Smearing bounds for an electron gas in three bands

Point charges Z fill space on a rigid background of charge density −3/(4πr_s³), with Coulomb forces, in Hartree units. We bound the ground-state energy per particle, ε, at r_s = 0.4, 1, 8 and 30.

Species | Fixed share | Z | Mass | Statistics
A | 0.1 | 1 | 1 | Fermi, twelve flavours
B | 0.2 | 1 | 2 | Fermi, two flavours
C | 0.7 | 1 | 8 | Fermi, four flavours

Bounds are rounded outwards (lower ones down, upper ones up) unless marked ≈, and each species' trial energy is rounded up. Gaps come from the printed numbers.

Following Lieb and Narnhofer, smear each charge over a radius R, with a share Q(y) of it within yR. By Newton's theorem that lowers the repulsion, and with the self-energies Z²α/R added the electrostatic energy is positive. Here α = (1 + ∫₀¹Q²/y² dy)/2. The background costs ZβR²/(2r_s³) more, with β = ∫₀¹y² dQ. The best R = r_s∛(Zα/β) bounds the potential energy by −cZ^(5/3)/r_s, where c = (3/2)∛(α²β).

(a) The density ∝ (1 + 3y)(1 − y³) has Q = (28/41)y³ + (63/41)y⁴ − (14/41)y⁶ − (36/41)y⁷, so Q²/y² = (784/1681)y⁴ + (3528/1681)y⁵ + (3969/1681)y⁶ − (784/1681)y⁷ − (3780/1681)y⁸ − (4536/1681)y⁹ + (196/1681)y¹⁰ + (1008/1681)y¹¹ + (1296/1681)y¹². Then 2α = 1 + 784/8405 + 588/1681 + 567/1681 − 98/1681 − 420/1681 − 2268/8405 + 196/18491 + 84/1681 + 1296/21853 = 1589238/1201915, and β = 84/205 + 42/41 − 21/82 − 28/41 = 203/410. So ∛(α/β) = 1.101 and c ≤ 0.9006.

(b) The density ∝ (1 + 3y³)(1 − y)/y has Q = (15/8)y² − (5/4)y³ + (9/4)y⁵ − (15/8)y⁶, so Q²/y² = (225/64)y² − (75/16)y³ + (25/16)y⁴ + (135/16)y⁵ − (405/32)y⁶ + (75/16)y⁷ + (81/16)y⁸ − (135/16)y⁹ + (225/64)y¹⁰. Then 2α = 1 + 75/64 − 75/64 + 5/16 + 45/32 − 405/224 + 75/128 + 9/16 − 27/32 + 225/704 = 15129/9856, and β = 15/16 − 3/4 + 45/28 − 45/32 = 87/224. So ∛(α/β) = 1.255 and c ≤ 0.9175.

(c) The density ∝ (1 + 4y²)(1 − y³) has Q = (5/7)y³ + (12/7)y⁵ − (5/14)y⁶ − (15/14)y⁸, so Q²/y² = (25/49)y⁴ + (120/49)y⁶ − (25/49)y⁷ + (144/49)y⁸ − (135/49)y⁹ + (25/196)y¹⁰ − (180/49)y¹¹ + (75/98)y¹² + (225/196)y¹⁴. Then 2α = 1 + 5/49 + 120/343 − 25/392 + 16/49 − 27/98 + 25/2156 − 15/49 + 75/1274 + 15/196 = 502267/392392, and β = 3/7 + 60/49 − 15/56 − 6/7 = 207/392. So ∛(α/β) = 1.066 and c ≤ 0.9005.

The uniform ball has α = β = 3/5 and c = 9/10, the best of these. Ideal Fermi seas bound the kinetic energy by (0.1 × 0.072096 + 0.2 × 0.18894 + 0.7 × 0.068596)/r_s² ≈ 0.093015/r_s². From above, fermions take the best of a Fermi sea, a polarized one and a polarized determinant of Gaussians on a bcc lattice. The species are either mixed but independent, or apart in neutral domains, and the table has each one's energy per particle.

r_s | 0.4 | 1 | 8 | 30
ε ≥, (a) | −1.671 | −0.8076 | −0.1112 | −0.02992
ε ≥, (b) | −1.713 | −0.8245 | −0.1133 | −0.03048
ε ≥, (c) | −1.670 | −0.8075 | −0.1112 | −0.02992
ε ≥, uniform balls | −1.669 | −0.8070 | −0.1111 | −0.02990
A mixed | 0.159 (sea) | −0.0449 (sea) | −0.0311 (crystal) | −0.01097 (crystal)
B mixed | 0.512 (sea) | −0.0789 (sea) | −0.0445 (crystal) | −0.01457 (crystal)
C mixed | −0.378 (sea) | −0.3546 (crystal) | −0.0797 (crystal) | −0.02381 (crystal)
ε ≤, mixed | −0.146 | −0.2684 | −0.0678 | −0.02067
A apart | 1.462 (sea) | 0.0825 (sea) | −0.0457 (crystal) | −0.02074 (crystal)
B apart | 2.308 (sea) | 0.0944 (sea) | −0.0653 (crystal) | −0.02340 (crystal)
C apart | −0.365 (sea) | −0.3662 (crystal) | −0.0885 (crystal) | −0.02663 (crystal)
ε ≤, apart | 0.353 | −0.2292 | −0.0795 | −0.02539
best gap/(0.9/r_s) | 68% | 60% | 28% | 15%